Bottom of the lowest band, from local energies, in a square lattice with plane group p4

A particle in the infinite continuum has H = −∇² + V, where

V = −0.4 C₁ − 0.8 C₂ − 0.3 C₃
C₁ = cos x + cos y
C₂ = cos x cos y
C₃ = cos(2x − y) + cos(x + 2y)

Lengths are in units of a/2π and energies of (2πħ/a)²/2m, for a square of side a. Reciprocal vectors G = (h, j) have integer entries, and |G|² = h² + j². Bound the least energy E₀, which is measured from V's mean.

Bounds are rounded outwards (lower ones down, upper ones up). Percentages come from the printed numbers.

Term by term, V ≥ v = −(0.4×2 + 0.8×1 + 0.3×2) = −2.2. To improve on E₀ ≥ −2.2, write H = (∇ + ∇S)†·(∇ + ∇S) + ε, with S real and periodic. Here ε = V + ∇²S − |∇S|² is the local energy of exp(−S). The first term is nonnegative and annihilates exp(−S), so min ε ≤ E₀ ≤ max ε (Barta).

Build S from C₁, C₂ and C₃. Each symmetrized wave C below has −∇²C = tC, so its coefficient in ∇Cᵢ·∇Cⱼ is that in CᵢCⱼ times (tᵢ + tⱼ − t)/2.

wave | t | size at most
C₁ | 1 | 2
C₂ | 2 | 1
C₃ | 5 | 2
C₄ = cos 2x + cos 2y | 4 | 2
C₅ = cos(2x + y) + cos(x − 2y) | 5 | 2
C₆ = cos 2x cos 2y | 8 | 1
C₇ = cos 3x + cos 3y | 9 | 2
C₈ = cos(3x + y) + cos(x − 3y) | 10 | 2
C₉ = cos(3x − y) + cos(x + 3y) | 10 | 2
C₁₀ = cos(3x − 2y) + cos(2x + 3y) | 13 | 2
C₁₁ = cos(4x − 2y) + cos(2x + 4y) | 20 | 2

C₁² = 1 + 2 C₂ + (1/2) C₄, so |∇C₁|² = 1 − (1/2) C₄
C₁C₂ = (1/2) C₁ + (1/4) C₅ + (1/4) C₃, so ∇C₁·∇C₂ = (1/2) C₁ − (1/4) C₅ − (1/4) C₃
C₁C₃ = C₂ + (1/2) C₄ + C₆ + (1/2) C₉, so ∇C₁·∇C₃ = 2 C₂ + (1/2) C₄ − C₆ − C₉
C₂² = 1/4 + (1/4) C₄ + (1/4) C₆, so |∇C₂|² = 1/2 − (1/2) C₆
C₂C₃ = (1/4) C₁ + (1/4) C₅ + (1/4) C₇ + (1/4) C₁₀, so ∇C₂·∇C₃ = (3/4) C₁ + (1/4) C₅ − (1/4) C₇ − (3/4) C₁₀
C₃² = 1 + C₈ + (1/2) C₁₁, so |∇C₃|² = 5 − (5/2) C₁₁

For S = s₁C₁ + s₂C₂ + s₃C₃, ε has mean −s₁² − 0.5 s₂² − 5 s₃², and its terms include C₁ times −0.4 − s₁ − s₁s₂ − 1.5 s₂s₃, C₂ times −0.8 − 2 s₂ − 4 s₁s₃ and C₃ times −0.3 − 5 s₃ + 0.5 s₁s₂.

The coefficients −0.4, −0.4 and −0.06 would make ∇²S cancel V. Tuned for a term-by-term estimate, S = −0.14 C₁ − 0.41 C₂ − 0.054 C₃ gives
ε = −0.11823 − 0.35061 C₁ − 0.01024 C₂ − 0.0013 C₃ + 0.00224 C₄ + 0.01763 C₅ + 0.09917 C₆ + 0.01107 C₇ + 0.01512 C₉ + 0.03321 C₁₀ + 0.00729 C₁₁.
The waves add up to at most 0.9864 in size, so E₀ ≥ −1.105.

Tuned for the true minimum, S = −0.46 C₁ − 0.29 C₂ − 0.024 C₃ gives
ε = −0.25653 − 0.08384 C₁ − 0.26416 C₂ − 0.1133 C₃ + 0.09476 C₄ + 0.06322 C₅ + 0.06413 C₆ + 0.00348 C₇ + 0.02208 C₉ + 0.01044 C₁₀ + 0.00144 C₁₁.
Subdivision proves −0.550 ≤ ε ≤ 0.23 everywhere.

Since min ε is concave in S, it can be maximized numerically, and then proved by subdivision. The listed waves join S in order of their terms' sizes in the last ε above. The shortfall is measured from the upper end of −0.4255253 ≤ E₀ ≤ −0.4255252, which Ritz's method and a Schur complement give in 448 fully symmetric functions (the ground state is positive, so it has that symmetry).

waves in S | rounded coefficients of C₁, C₂, C₃ | E₀ ≥ | relative shortfall | time
C₁, C₂ and C₃ | −0.47, −0.29, −0.025 | −0.549 | 29% | 22 ms
+ C₄, C₅ | −0.50, −0.38, −0.028 | −0.499 | 17% | 37 ms
+ C₆, C₉, C₁₀ | −0.54, −0.33, −0.037 | −0.460 | 8.1% | 39 ms
+ C₇, C₈, C₁₁ | −0.57, −0.36, −0.035 | −0.438 | 2.9% | 70 ms
+ 11 more from the previous row's ε | −0.58, −0.38, −0.036 | −0.4273 | 0.42% | 0.3 s
+ 22 more from the previous row's ε | −0.58, −0.38, −0.036 | −0.425611 | 0.020% | 1.3 s

Add one wave to C₁, C₂ and C₃ and optimize again, for six of the eight others. C₄ with a rounded coefficient of 0.037 gives E₀ ≥ −0.518 (removing 25% of the shortfall), C₅ with 0.025 gives −0.506 (35%), C₆ with 0.013 gives −0.540 (7.3%), C₇ with 0.0023 gives −0.541 (6.5%) and C₉ with 0.0043 gives −0.543 (4.9%). C₁₀ removes little or nothing.

Second-order perturbation theory gives −0.4²×1/1 − 0.8²×(1/4)/2 − 0.3²×1/5 ≈ −0.2580, which is provably too high, by about 39% of |E₀|.